Bounds on the spin states of a ligand-bridged ring of three spin-1/2 ions

The cluster has six orbitals and nine electrons, with model parameters in eV:
- ions A, B and C: orbital d₁ at ε = −1; U = 5
- ligands L, M and P: orbital p at ε = −3; U = 3
Each atom has Σ εᵢnᵢ + U Σ nᵢ↑nᵢ↓. The hopping −t Σσ (c†ᵢσ cⱼσ + h.c.) has t = 0.8 for A(d₁)–L(p), B(d₁)–L(p), B(d₁)–M(p), C(d₁)–M(p), C(d₁)–P(p) and A(d₁)–P(p); t = −0.3 for L(p)–M(p), M(p)–P(p) and P(p)–L(p).

E(S) is this finite model's lowest energy with total spin S, measured from −12 eV, the rounded minimum without hopping. Which spin is lowest, and how much of the Hilbert space does a proof need?

Bounds are rounded outwards (lower ones down, upper ones up, after a tiny safety margin that can shift even round values). Unless stated otherwise, differences and percentages come from the printed numbers.

Write n(s) for an atom with n electrons and spin s. The atomic multiplets used below are
- A, B and C: 0(0) at 0; 1(1/2) at −1; 2(0) at 3
- L, M and P: 0(0) at 0; 1(1/2) at −3; 2(0) at −3

Sort the states of spin S into classes by the multiplet on each atom, merging classes that differ by a symmetry of the bond pattern. If a state's parts have lengths xₖ, then ⟨H⟩ ≥ Σ fₖxₖ² − 2Σ τₖₗxₖxₗ, where fₖ is class k's atomic energy and τₖₗ, for l < k, is the norm of the hopping between two classes. So this comparison matrix's lowest eigenvalue bounds E(S) from below. The matrix has 12 classes for S = 1/2 and six classes for S = 3/2. Hopping within a class lowers f by the amount shown.

class | A L B M C P | f | τ to earlier rows, S = 1/2 | τ to earlier rows, S = 3/2 | x² at the bound, S = 1/2 | true weight
1 | 1(1/2) 2(0) 1(1/2) 2(0) 1(1/2) 2(0) | 0 | – | – | 0.726 | 0.774
2 | 2(0) 2(0) 1(1/2) 1(1/2) 1(1/2) 2(0) | 4 | – | – | 0.011 | 0.005
3 | 2(0) 2(0) 1(1/2) 2(0) 1(1/2) 1(1/2) | 4 | 1.96 to 1, 0.424 to 2, 0.300 within | 1.96 to 1, 0.424 to 2, 0.300 within | 0.220 | 0.199
4 | 2(0) 2(0) 1(1/2) 2(0) 0(0) 2(0) | 5 | 1.39 to 2, 1.13 to 3 | no such state | 0.015 | 0.007
5 | 2(0) 2(0) 1(1/2) 1(1/2) 2(0) 1(1/2) | 8 | 1.13 to 2, 1.60 to 3, 0.300 within | 1.13 to 2, 1.60 to 3, 0.300 within | 0.015 | 0.008
6 | 2(0) 2(0) 2(0) 1(1/2) 1(1/2) 1(1/2) | 8 | 1.13 to 3, 0.424 to 5 | 1.13 to 3, 0.424 to 5 | 0.005 | 0.004
7 | 2(0) 2(0) 0(0) 2(0) 2(0) 1(1/2) | 9 | 1.13 to 4, 1.60 to 5 | no such state | 0.001 | 0.0002
8 | 2(0) 2(0) 2(0) 2(0) 0(0) 1(1/2) | 9 | 0.800 to 4, 1.39 to 6, 0.424 to 7, 0.300 within | no such state | 0.0006 | 0.0002
9 | 2(0) 2(0) 1(1/2) 2(0) 2(0) 0(0) | 11 | 1.60 to 3, 0.600 to 5 | no such state | 0.005 | 0.002
10 | 2(0) 2(0) 2(0) 2(0) 1(1/2) 0(0) | 11 | 1.39 to 2, 0.424 to 5, 0.600 to 6, 0.800 to 8 | no such state | 0.0005 | 0.0002
11 | 2(0) 1(1/2) 2(0) 1(1/2) 2(0) 1(1/2) | 12 | 1.96 to 5 | 1.96 to 5 | 0.0004 | 0.00007
12 | 2(0) 2(0) 2(0) 1(1/2) 2(0) 0(0) | 15 | 1.13 to 5, 1.39 to 6, 1.13 to 9, 0.800 to 10, 0.735 to 11, 0.520 within | no such state | 0.0005 | 0.0002

With their entries unrounded, the matrices' lowest eigenvalues are at least −1.079 and −0.941. Next, keep all states below a cut in f. Alone they give an upper bound. Keeping their coupling to the rest, whose own block is replaced by floors from its comparison matrix, gives a lower bound. For S = 1/2 the cuts keep 2, 26 and 53 of 70 states. The last row is a verified diagonalization, and the others took 0.09 s in all.

method | E(1/2) | E(3/2)
classes by charge alone | ≥ −1.079 | ≥ −0.941
classes by multiplet | ≥ −1.079 | ≥ −0.941
cut at 1 eV | [−1.079, 0.001] | [−0.941, 0.001]
cut at 6 eV | [−1.033, −0.874] | [−0.931, −0.850]
cut at 10 eV | [−0.992, −0.959] | [−0.923, −0.920]
all states | [−0.9911, −0.9910] | [−0.9226, −0.9225]

For S = 1/2 the multiplet bound misses the last row's upper end by 0.088 eV, or 8.9% of |E(1/2)|, which measures the gain from hopping. Making the true state's couplings between classes all negative accounts for <0.1% of the unrounded slack; that part is interference around loops of classes. The ground state is a doublet, and the quartet is 68.4 to 68.6 meV higher. Given its upper bound, the rows down to classes by charge alone already exclude the other spin shown.

With every hopping scaled, the bound by multiplet and a numerical eigenvector give these brackets.

factor | E(1/2) | E(3/2) | width/|E(1/2)|
0.25 | [−0.06123, −0.06096] | [−0.06074, −0.06070] | 0.44%
0.5 | [−0.2512, −0.2464] | [−0.24281, −0.24196] | 1.9%
1.5 | [−2.580, −2.196] | [−1.996, −1.912] | 17%
2 | [−4.596, −3.763] | [−3.295, −3.096] | 22%